From DQG towards DQG+T1+T2, one inequality at a time: HNF⁺, (6e, 5o)

The model geometry is Cs, with these bond lengths in Å: N–F 1.22; N–H 1.07. Angle: H–N–F 106°. H is the Coulomb Hamiltonian of 6 electrons in the 5 natural orbitals of a ¹A′ CASSCF/cc-pVDZ solution, with 5 inner orbitals (5 a′) kept full. This finite model is defined by its integrals in double precision, and its lower bounds say nothing about the continuum.

Orbitals (Cs labels; main atomic weights):
1 (a′): on N; N 2s 68%, N 2p 22%
2 (a′): σ(N–H); N 2p 64%, H 1s 29%
3 (a″): π(N–F); F 2p 78%, N 2p 21%
4 (a″): π*(N–F); N 2p 75%, F 2p 20%
5 (a′): σ*(N–H); H 1s 60%, N 2p 21%

The determinant Φ with occupations |22200⟩ lies at −153.9339 hartree. E is H's lowest singlet eigenvalue, in millihartree (mEh) from there, and −E will be called the correlation energy. Starting from the DQG lower bound, how much does each short violated inequality of type T1 or T2 buy?

Energy bounds are rounded outwards (lower ones down, upper ones up). The gaps and percentages that follow come from the printed numbers.

⟨H⟩ is linear in the one- and two-electron density matrices (the moments), so its minimum under conditions that every state obeys is a lower bound, here certified in interval arithmetic. The minimizing moments are called the optimum. With annihilators a, occupations n = a†a and their total N, ⟨B†B⟩ ≥ 0 for any linear combination B of monomials aa (D), a†a† (Q) or a†a (G). For aaa (T1) or a†aa (T2), the three-electron terms cancel in ⟨B†B + BB†⟩ ≥ 0. The moments are spin-invariant, and obey the sum rules ⟨X(N − 6)⟩ = ⟨XS_z⟩ = 0 for X = 1 or a†a.

Full CI (28 ¹A′ functions) gives a state Ψ with the leading weights |22200⟩ 0.958, |22020⟩ 0.025, |20202⟩ 0.010, |02220⟩ 0.0043, |21111⟩ 0.0013, |20022⟩ 0.00029 and occupations 1.991, 1.977, 1.947, 0.062, 0.023. Ψ proves E ≤ −61.9519 and is numerically exact, so a lower bound's gap to that is its own slack. DQG gives E ≥ −64.47, a gap of 4.1% of the correlation energy, and DQG+T1+T2 gives E ≥ −61.9651 (0.021%, in 0.3 s). Each step below finds a few monomials that expose a violation in the last optimum, imposes the condition on all their combinations (a small block of its matrix), and minimizes again. Progress is given as a share of the way from DQG to DQG+T1+T2. Moments are uncertified, and those of the DQG optimum include the occupations 1.989, 1.975, 1.945, 0.066, 0.025.

Step 1. The optimum violates T2 on orbitals 2 [σ(N–H)], 3 [π(N–F)], 4 [π*(N–F)] and 5 [σ*(N–H)]. Take B₁ = a†₃↓a₄↑a₂↑ and B₂ = a†₂↓a₅↑a₂↑ (braces are anticommutators).
rounded mean of | Ψ | DQG
{B₁†, B₁} = n₂↑(1−n₃↓)n₄↑ + (1−n₂↑)n₃↓(1−n₄↑) = n₃↓ − n₂↑n₃↓ + n₂↑n₄↑ − n₃↓n₄↑ | 0.0358 | 0.0332
{B₂†, B₂} = n₂↑(1−n₂↓)n₅↑ + (1−n₂↑)n₂↓(1−n₅↑) | 0.0002 | 0.0001
{B₁†, B₂} = −[n₂↑ + (1−n₂↑)]a†₂↓a†₄↑a₅↑a₃↓ = −a†₂↓a†₄↑a₅↑a₃↓ | 0.0024 | 0.0055
In the last column the cross term's size exceeds the Cauchy–Schwarz limit √(0.0332×0.0001) = 0.0018. For B = B₁ − 4B₂, ⟨B†B + BB†⟩ = 0.0332 + 16×0.0001 − 8×0.0055 = −0.0092, against 0.0198 in Ψ. Then E ≥ −64.28, up by 0.19, and 7.6% of the way.

Step 2. The optimum violates T2 on orbitals 1 [on N], 2 [σ(N–H)] and 5 [σ*(N–H)]. Take B₁ = a†₁↓a₅↑a₂↑ and B₂ = a†₁↓a₅↑a₁↑.
rounded mean of | Ψ | after step 1
{B₁†, B₁} = (1−n₁↓)n₂↑n₅↑ + n₁↓(1−n₂↑)(1−n₅↑) = n₁↓ − n₁↓n₂↑ − n₁↓n₅↑ + n₂↑n₅↑ | 0.0005 | 0.0012
{B₂†, B₂} = n₁↑(1−n₁↓)n₅↑ + (1−n₁↑)n₁↓(1−n₅↑) | 0.0001 | 0.0002
{B₁†, B₂} = [(1−n₁↓)n₅↑ − n₁↓(1−n₅↑)]a†₂↑a₁↑ = −(n₁↓ − n₅↑)a†₂↑a₁↑ | 0.0000 | −0.0017
In the last column the cross term's size exceeds the Cauchy–Schwarz limit √(0.0012×0.0002) = 0.0005. For B = B₁ + B₂, ⟨B†B + BB†⟩ = 0.0012 + 0.0002 − 2×0.0017 = −0.0020, against 0.0006 in Ψ. Then E ≥ −64.09, up by 0.19, and 15% of the way.

Step 3. The optimum violates T1 on orbitals 1 [on N], 2 [σ(N–H)] and 5 [σ*(N–H)]. Take B₁ = a₅↑a₁↓a₁↑ and B₂ = a₅↑a₂↓a₂↑.
rounded mean of | Ψ | after step 2
{B₁†, B₁} = n₁↑n₁↓n₅↑ + (1−n₁↑)(1−n₁↓)(1−n₅↑) = 1 − n₁↑ − n₁↓ − n₅↑ + n₁↑n₁↓ + n₁↑n₅↑ + n₁↓n₅↑ | 0.0156 | 0.0126
{B₂†, B₂} = n₂↑n₂↓n₅↑ + (1−n₂↑)(1−n₂↓)(1−n₅↑) | 0.0005 | 0.0003
{B₁†, B₂} = [n₅↑ + (1−n₅↑)]a†₁↑a†₁↓a₂↓a₂↑ = a†₁↑a†₁↓a₂↓a₂↑ | 0.0022 | 0.0039
In the last column the cross term's size exceeds the Cauchy–Schwarz limit √(0.0126×0.0003) = 0.0019. For B = B₁ − 3B₂, ⟨B†B + BB†⟩ = 0.0126 + 9×0.0003 − 6×0.0039 = −0.0081, against 0.0069 in Ψ. Then E ≥ −63.90, up by 0.19, and 23% of the way.

Step 4. The optimum violates T2 on orbitals 1 [on N], 2 [σ(N–H)] and 5 [σ*(N–H)]. Take B₁ = a†₁↓a₅↓a₂↑ and B₂ = a†₁↓a₅↓a₁↑.
rounded mean of | Ψ | after step 3
{B₁†, B₁} = (1−n₁↓)n₂↑n₅↓ + n₁↓(1−n₂↑)(1−n₅↓) = n₁↓ − n₁↓n₂↑ − n₁↓n₅↓ + n₂↑n₅↓ | 0.0011 | 0.0018
{B₂†, B₂} = n₁↑(1−n₁↓)n₅↓ + (1−n₁↑)n₁↓(1−n₅↓) | 0.0001 | −0.0001
{B₁†, B₂} = [(1−n₁↓)n₅↓ − n₁↓(1−n₅↓)]a†₂↑a₁↑ = −(n₁↓ − n₅↓)a†₂↑a₁↑ | 0.0000 | −0.0014
The last column's −0.0001 for B₂ is already impossible, and the cross term makes it worse. For B = B₁ + B₂, ⟨B†B + BB†⟩ = 0.0018 − 0.0001 − 2×0.0014 = −0.0011, against 0.0012 in Ψ. Then E ≥ −63.78, up by 0.12, and 28% of the way.

Step 5. The optimum violates T2 on orbitals 2 [σ(N–H)], 4 [π*(N–F)] and 5 [σ*(N–H)]. Take B₁ = a†₂↓a₅↑a₄↑ and B₂ = a†₄↓a₅↑a₂↑.
rounded mean of | Ψ | after step 4
{B₁†, B₁} = (1−n₂↓)n₄↑n₅↑ + n₂↓(1−n₄↑)(1−n₅↑) = n₂↓ − n₂↓n₄↑ − n₂↓n₅↑ + n₄↑n₅↑ | 0.9580 | 0.9611
{B₂†, B₂} = n₂↑(1−n₄↓)n₅↑ + (1−n₂↑)n₄↓(1−n₅↑) | 0.0004 | 0.0002
{B₁†, B₂} = −[n₅↑ + (1−n₅↑)]a†₄↑a†₄↓a₂↓a₂↑ = −a†₄↑a†₄↓a₂↓a₂↑ | 0.0168 | 0.0274
In the last column the cross term's size exceeds the Cauchy–Schwarz limit √(0.9611×0.0002) = 0.0139. For B = B₁ − 23B₂, ⟨B†B + BB†⟩ = 0.9611 + 529×0.0002 − 46×0.0274 = −0.1935, against 0.3968 in Ψ. Then E ≥ −63.75, up by 0.03, and 29% of the way.

Step 6. The optimum violates T2 on orbitals 1 [on N], 2 [σ(N–H)], 3 [π(N–F)] and 5 [σ*(N–H)]. Take B₁ = a†₁↓a₅↑a₃↑, B₂ = a†₃↓a₅↑a₁↑ and B₃ = a†₃↓a₅↑a₂↑.
rounded mean of | Ψ | after step 5
{B₁†, B₁} = (1−n₁↓)n₃↑n₅↑ + n₁↓(1−n₃↑)(1−n₅↑) = n₁↓ − n₁↓n₃↑ − n₁↓n₅↑ + n₃↑n₅↑ | 0.0260 | 0.0271
{B₂†, B₂} = n₁↑(1−n₃↓)n₅↑ + (1−n₁↑)n₃↓(1−n₅↑) | 0.0051 | 0.0047
{B₃†, B₃} = n₂↑(1−n₃↓)n₅↑ + (1−n₂↑)n₃↓(1−n₅↑) | 0.0004 | 0.0009
{B₁†, B₂} = −[n₅↑ + (1−n₅↑)]a†₃↑a†₃↓a₁↓a₁↑ = −a†₃↑a†₃↓a₁↓a₁↑ | −0.0105 | −0.0109
{B₁†, B₃} = [n₅↑ + (1−n₅↑)]a†₃↑a†₃↓a₂↑a₁↓ = a†₃↑a†₃↓a₂↑a₁↓ | 0.0007 | 0.0009
{B₂†, B₃} = [(1−n₃↓)n₅↑ − n₃↓(1−n₅↑)]a†₁↑a₂↑ = −(n₃↓ − n₅↑)a†₁↑a₂↑ | −0.0005 | −0.0019
For B = B₁ + 2B₂ + 2B₃, the last column gives ⟨B†B + BB†⟩ = 0.0271 + 4×0.0047 + 4×0.0009 − 4×0.0109 + 4×0.0009 − 8×0.0019 = −0.0057, against 0.0048 in Ψ. Then E ≥ −63.69, up by 0.06, and 31% of the way.

Step 7. The optimum violates T1 on orbitals 1 [on N], 2 [σ(N–H)] and 5 [σ*(N–H)]. Take B₁ = a₅↑a₂↓a₂↑ and B₂ = a₅↑a₂↑a₁↓.
rounded mean of | Ψ | after step 6
{B₁†, B₁} = n₂↑n₂↓n₅↑ + (1−n₂↑)(1−n₂↓)(1−n₅↑) = 1 − n₂↑ − n₂↓ − n₅↑ + n₂↑n₂↓ + n₂↑n₅↑ + n₂↓n₅↑ | 0.0005 | 0.0009
{B₂†, B₂} = n₁↓n₂↑n₅↑ + (1−n₁↓)(1−n₂↑)(1−n₅↑) | 0.0001 | −0.0001
{B₁†, B₂} = −[n₂↑n₅↑ − (1−n₂↑)(1−n₅↑)]a†₂↓a₁↓ = (1 − n₂↑ − n₅↑)a†₂↓a₁↓ | 0.0002 | 0.0008
The last column's −0.0001 for B₂ is already impossible, and the cross term makes it worse. For B = B₁ − B₂, ⟨B†B + BB†⟩ = 0.0009 − 0.0001 − 2×0.0008 = −0.0008, against 0.0002 in Ψ. Then E ≥ −63.55, up by 0.14, and 37% of the way.

Step 8. The optimum violates T2 on orbitals 2 [σ(N–H)], 4 [π*(N–F)] and 5 [σ*(N–H)]. Take B₁ = a†₄↓a₅↑a₂↑ and B₂ = a†₅↓a₅↑a₄↑.
rounded mean of | Ψ | after step 7
{B₁†, B₁} = n₂↑(1−n₄↓)n₅↑ + (1−n₂↑)n₄↓(1−n₅↑) = n₄↓ − n₂↑n₄↓ + n₂↑n₅↑ − n₄↓n₅↑ | 0.0004 | 0.0007
{B₂†, B₂} = n₄↑n₅↑(1−n₅↓) + (1−n₄↑)(1−n₅↑)n₅↓ | 0.0004 | 0.0003
{B₁†, B₂} = −[n₅↑ + (1−n₅↑)]a†₂↑a†₅↓a₄↓a₄↑ = −a†₂↑a†₅↓a₄↓a₄↑ | 0.0000 | −0.0010
In the last column the cross term's size exceeds the Cauchy–Schwarz limit √(0.0007×0.0003) = 0.0005. For B = B₁ + B₂, ⟨B†B + BB†⟩ = 0.0007 + 0.0003 − 2×0.0010 = −0.0010, against 0.0008 in Ψ. Then E ≥ −63.53, up by 0.02, and 38% of the way.

Some later steps, taken in the same way:
step | type | the block's lowest eigenvalue | E ≥ | of the way | gap over −E
10 | T2 | −0.00040 | −63.46 | 40% | 2.4%
15 | T2 | −0.00024 | −63.31 | 46% | 2.2%
20 | T2 | −0.00024 | −63.16 | 52% | 2.0%
30 | T2 | −0.00019 | −62.90 | 63% | 1.5%
40 | T1 | −0.00012 | −62.74 | 69% | 1.3%

At step 10, withdrawing the block of step 1, 2, 3, 4, 5, 6, 7 or 8 would cost 0.08, 0.31, 0.07, under 0.01, 0.12, 0.05, 0.20 or 0.02 mEh. After step 40, the whole matrices still have an eigenvalue of −0.00056 in T1 and −0.0016 in T2.